Local energies of the spin-½ Heisenberg ladder with unequal legs

Each cell n ∈ ℤ has spins aₙ and bₙ of length ½ (ħ = 1), and

H = Σₙ [−aₙ·aₙ₊₁ + 1.5 bₙ·bₙ₊₁ + 0.5 aₙ·bₙ].

Bound the ground-state energy per cell, e, by Barta's inequality with Jastrow functions.

Bounds are rounded outwards (lower ones down, upper ones up), but a fraction's decimal after ≈ is rounded to the nearest. Gaps come from the printed bounds.

No pattern of turns by π about z, repeating every one or two cells, makes all off-diagonal elements negative. So replace each by minus its size, which gives an energy e′ ≤ e. The gaps below include e − e′. The ground state is then nonnegative, so for any ψ > 0, e′ is an average of the local energy Hψ/ψ per cell over configurations, and at least its minimum. A pattern lists the sites in the order a₁, b₁, a₂, … and repeats.

For ψ = 1 the local energy is 0.25 on ↑↑, −0.25 on ↑↓, −1.5 on ↑↑↑↓, 0 on ↑↑↓↑, −1.25 on ↑↑↓↓ and −1.75 on ↑↓↓↑, and a search of all patterns finds nothing lower than −1.75.

For ψ = Πₙ u^(2 bᶻₙaᶻₙ₊₁), lowering aᶻₙ and raising aᶻₙ₊₁ multiplies ψ by u^(−2bᶻₙ₋₁ + 2bᶻₙ); lowering bᶻₙ and raising bᶻₙ₊₁, by u^(−2aᶻₙ₊₁ + 2aᶻₙ₊₂); lowering aᶻₙ and raising bᶻₙ, by u^(−2bᶻₙ₋₁ + 2aᶻₙ₊₁) (with the values before the move).

pattern | local energy | at u = 12/11
↑↑ | 0.25 | 0.2500
↑↓ | −0.25u² | −0.2975
↑↑↑↓ | −1.5 | −1.5000
↑↑↓↑ | 0 | 0.0000
↑↑↓↓ | −1.25u² | −1.4876
↑↓↓↑ | −0.25 − 1.5u⁻² | −1.5104
↑↑↑↓↓↑↓↓ | −0.8125 − 0.375u⁻² − 0.3125u² | −1.4995

Each piece of the local energy depends on at most four consecutive spins, so a configuration is a path through overlapping words, and the lowest is a cycle. The table shows a few, including the lowest from a search of them all, the pattern ↑↓↓↑, so e ≥ −145/96 ≈ −1.5104.

For ψ = Πₙ u^(2 aᶻₙbᶻₙ) v^(2 bᶻₙbᶻₙ₊₁), lowering aᶻₙ and raising aᶻₙ₊₁ multiplies ψ by u^(−2bᶻₙ + 2bᶻₙ₊₁); lowering bᶻₙ and raising bᶻₙ₊₁, by u^(−2aᶻₙ + 2aᶻₙ₊₁) v^(−2bᶻₙ₋₁ + 2bᶻₙ₊₂); lowering aᶻₙ and raising bᶻₙ, by v^(2bᶻₙ₋₁ + 2bᶻₙ₊₁).

pattern | local energy | at u = 8/9, v = 8/11
↑↑ | 0.25 | 0.2500
↑↓ | −0.25v⁻² | −0.4727
↑↑↑↓ | −0.625 − 0.875v² | −1.0878
↑↑↓↑ | 0.125 − 0.125v⁻² | −0.1113
↑↑↓↓ | −0.5u⁻² − 0.75u⁻²v² | −1.1349
↑↓↓↑ | −0.25 − 0.25v² − 0.5u² − 0.75u²v² | −1.0907
↑↑↑↓↓↑↓↓ | −0.375 − 0.125(u⁻² + u²) − 0.1875(u⁻²v² + u²v²) − 0.5v² | −1.1003
↑↑↑↓↓↓↓↑ | −0.375 − 0.375v⁻² | −1.0840
↑↓↑↓↓↑↓↑ | −0.375 − 0.375u²v⁻² − 0.25u² | −1.1327

With words of seven spins, the search finds no cycle below the pattern ↑↑↓↓, so e ≥ −1.1349.

A matrix-product state of bond dimension 32 gives e ≤ −0.928. Each row below optimizes one factor for every product of z components of its type and of even degree. Distances count places in the order above. The factors printed above were simplified, so a row of the same type can do better. A gap is the distance to −0.928 as a fraction of |e| ≈ 0.928.

products | factors | e ≥ | gap | some lowest patterns | time
pairs, distance ≤ 1 | 2 | −1.50001 | 62% | ↑↑↓↓, ↑↓↓↑, ↑↑↑↓↓↑↓↓ | 0.01 s
pairs, distance ≤ 2 | 4 | −1.114 | 20% | ↑↑↓↓, ↑↓↓↑, ↑↑↑↓↓↑↓↓ | 0.02 s
pairs, distance ≤ 3 | 6 | −1.108 | 19% | ↑↑↓↓, ↑↓↓↑, ↑↑↑↑↓↓↓↓ | 0.04 s
pairs, distance ≤ 4 | 8 | −1.092 | 18% | ↑↑↓↓, ↑↓↓↑, ↑↑↑↑↓↓↓↓ | 0.09 s
pairs, distance ≤ 5 | 10 | −1.090 | 17% | ↑↑↓↓, ↑↓↓↑, ↑↑↑↑↓↓↓↓ | 0.4 s
pairs, distance ≤ 6 | 12 | −1.058 | 14% | ↑↓↓↑, ↑↑↑↓↓↑↓↓, ↑↑↓↓↓↑↑↓ | 2 s
degree ≤ 4, distance ≤ 3 | 8 | −1.104 | 19% | ↑↓↓↑, ↑↑↑↑↓↓↓↓, ↑↑↓↑↓↓↑↓ | 0.06 s
degree ≤ 4, distance ≤ 4 | 16 | −1.085 | 17% | ↑↑↓↓, ↑↓↓↑, ↑↑↑↑↓↓↓↓ | 0.2 s

So local energies and that state give −1.058 ≤ e ≤ −0.928. The lower bound comes from the optimized factors of the row “pairs, distance ≤ 6”, by a separate certificate that is not printed. For comparison, locally translation-invariant density matrices on ten spins give e ≥ −0.964 (0.7 s), a gap of 0.036, which is 3.6 times narrower than the 0.130 of local energies. Altogether, with those density matrices, −0.964 ≤ e ≤ −0.928.